Bottom of the lowest band, from local energies, in a hexagonal lattice with space group P6̄m2

A particle in the infinite continuum has H = −∇² + V, where

V = 0.1 C₁ + 0.05 C₂
C₁ = sin x − sin y − sin(x − y)
C₂ = [sin x − sin y − sin(x − y)] cos z

The coordinates are the phases bᵢ·r of the cell's reciprocal basis, so ∇² = ∂x² + ∂x∂y + ∂y² + 1.5∂z², with energies in units of ħ²b₁²/2m. Reciprocal vectors G = (h, j, l) have integer entries, and |G|² = h² + hj + j² + 1.5l². Bound the least energy E₀, which is measured from V's mean.

Bounds and percentage ranges are rounded outwards (lower limits down, upper ones up). Percentages come from the printed numbers.

Term by term V ≥ −(0.1×3 + 0.05×3) = −0.45, and subdividing the cell proves V ≥ v = −0.39. To improve on E₀ ≥ −0.39, write H = (∇ + ∇S)†·(∇ + ∇S) + ε, with S real and periodic. Here ε = V + ∇²S − |∇S|² is the local energy of exp(−S). The first term is nonnegative and annihilates exp(−S), so min ε ≤ E₀ ≤ max ε (Barta).

Build S from C₁ and C₂. Each symmetrized wave C below has −∇²C = tC, so its coefficient in ∇Cᵢ·∇Cⱼ is that in CᵢCⱼ times (tᵢ + tⱼ − t)/2.

wave | t | size at most
C₁ | 1 | 3
C₂ | 2.5 | 3
C₃ = cos x + cos y + cos(x − y) | 1 | 3
C₄ = cos z | 1.5 | 1
C₅ = [cos x + cos y + cos(x − y)] cos z | 2.5 | 3
C₆ = cos(2x − y) + cos(x − 2y) + cos(x + y) | 3 | 3
C₇ = cos 2x + cos 2y + cos(2x − 2y) | 4 | 3
C₈ = [cos(2x − y) + cos(x − 2y) + cos(x + y)] cos z | 4.5 | 3
C₉ = [cos 2x + cos 2y + cos(2x − 2y)] cos z | 5.5 | 3
C₁₀ = cos 2z | 6 | 1
C₁₁ = [cos x + cos y + cos(x − y)] cos 2z | 7 | 3
C₁₂ = [cos(2x − y) + cos(x − 2y) + cos(x + y)] cos 2z | 9 | 3
C₁₃ = [cos 2x + cos 2y + cos(2x − 2y)] cos 2z | 10 | 3

C₁² = 3/2 − C₃ + C₆ − (1/2) C₇, so |∇C₁|² = 3/2 − (1/2) C₃ − (1/2) C₆ + (1/2) C₇
C₁C₂ = (3/2) C₄ − C₅ + C₈ − (1/2) C₉, so ∇C₁·∇C₂ = (3/2) C₄ − (1/2) C₅ − (1/2) C₈ + (1/2) C₉
C₂² = 3/4 − (1/2) C₃ + (1/2) C₆ − (1/4) C₇ + (3/4) C₁₀ − (1/2) C₁₁ + (1/2) C₁₂ − (1/4) C₁₃, so |∇C₂|² = 15/8 − C₃ + (1/2) C₆ − (1/8) C₇ − (3/8) C₁₀ + (1/2) C₁₁ − C₁₂ + (5/8) C₁₃

For S = s₁C₁ + s₂C₂, ε has mean −1.5 s₁² − 1.875 s₂², and its terms include C₁ times 0.1 − s₁ and C₂ times 0.05 − 2.5 s₂.

The coefficients 0.1 and 0.02 would make ∇²S cancel V. Taking just that, S = 0.1 C₁ + 0.02 C₂ gives
ε = −0.01575 + 0.0054 C₃ − 0.006 C₄ + 0.002 C₅ + 0.0048 C₆ − 0.00495 C₇ + 0.002 C₈ − 0.002 C₉ + 0.00015 C₁₀ − 0.0002 C₁₁ + 0.0004 C₁₂ − 0.00025 C₁₃.
The waves add up to at most 0.07215 in size, so E₀ ≥ −0.0879.

Tuned for the true minimum, S = 0.086 C₁ + 0.022 C₂ gives
ε = −0.0120015 + 0.014 C₁ − 0.005 C₂ + 0.004182 C₃ − 0.005676 C₄ + 0.001892 C₅ + 0.003456 C₆ − 0.0036375 C₇ + 0.001892 C₈ − 0.001892 C₉ + 0.0001815 C₁₀ − 0.000242 C₁₁ + 0.000484 C₁₂ − 0.0003025 C₁₃.
At (0, π, 0), ε ≈ −0.0467, and subdivision proves −0.0495 ≤ ε ≤ 0.050 everywhere.

Since min ε is concave in S, it can be maximized numerically, and then proved by subdivision. The listed waves join S in order of their terms' sizes in the last ε above. The shortfall is measured from the upper end of −0.015799 ≤ E₀ ≤ −0.015798, which Ritz's method and a Schur complement give in 790 fully symmetric functions (the ground state is positive, so it has that symmetry).

waves in S | rounded coefficients of C₁, C₂ | E₀ ≥ | relative shortfall | time
C₁ and C₂ | 0.087, 0.022 | −0.0495 | 213% | 56 ms
+ C₃, C₇ | 0.093, 0.022 | −0.0309 | 96% | 0.2 s
+ C₄, C₅, C₆ | 0.098, 0.019 | −0.0206 | 30% | 0.5 s
+ C₈, C₉, C₁₀, C₁₁, C₁₂, C₁₃ | 0.099, 0.020 | −0.0175 | 11% | 1.0 s
+ 13 more from the previous row's ε | 0.099, 0.020 | −0.01654 | 4.7% | 0.7 s

Add one wave to C₁ and C₂ and optimize again, for six of the eleven others. C₃ with a rounded coefficient of 0.012 gives E₀ ≥ −0.0371 (removing 37% of the shortfall), C₄ with −0.010 gives −0.0382 (34%), C₅ with 0.0052 gives −0.0394 (30%), C₆ with 0.0035 gives −0.0439 (17%), C₇ with −0.0023 gives −0.0312 (54%) and C₈ with 0.0024 gives −0.0398 (29%).

Second-order perturbation theory gives −0.1²×(3/2)/1 − 0.05²×(3/4)/2.5 ≈ −0.01575, which is provably too high, by 0.30% to 0.32% of |E₀|.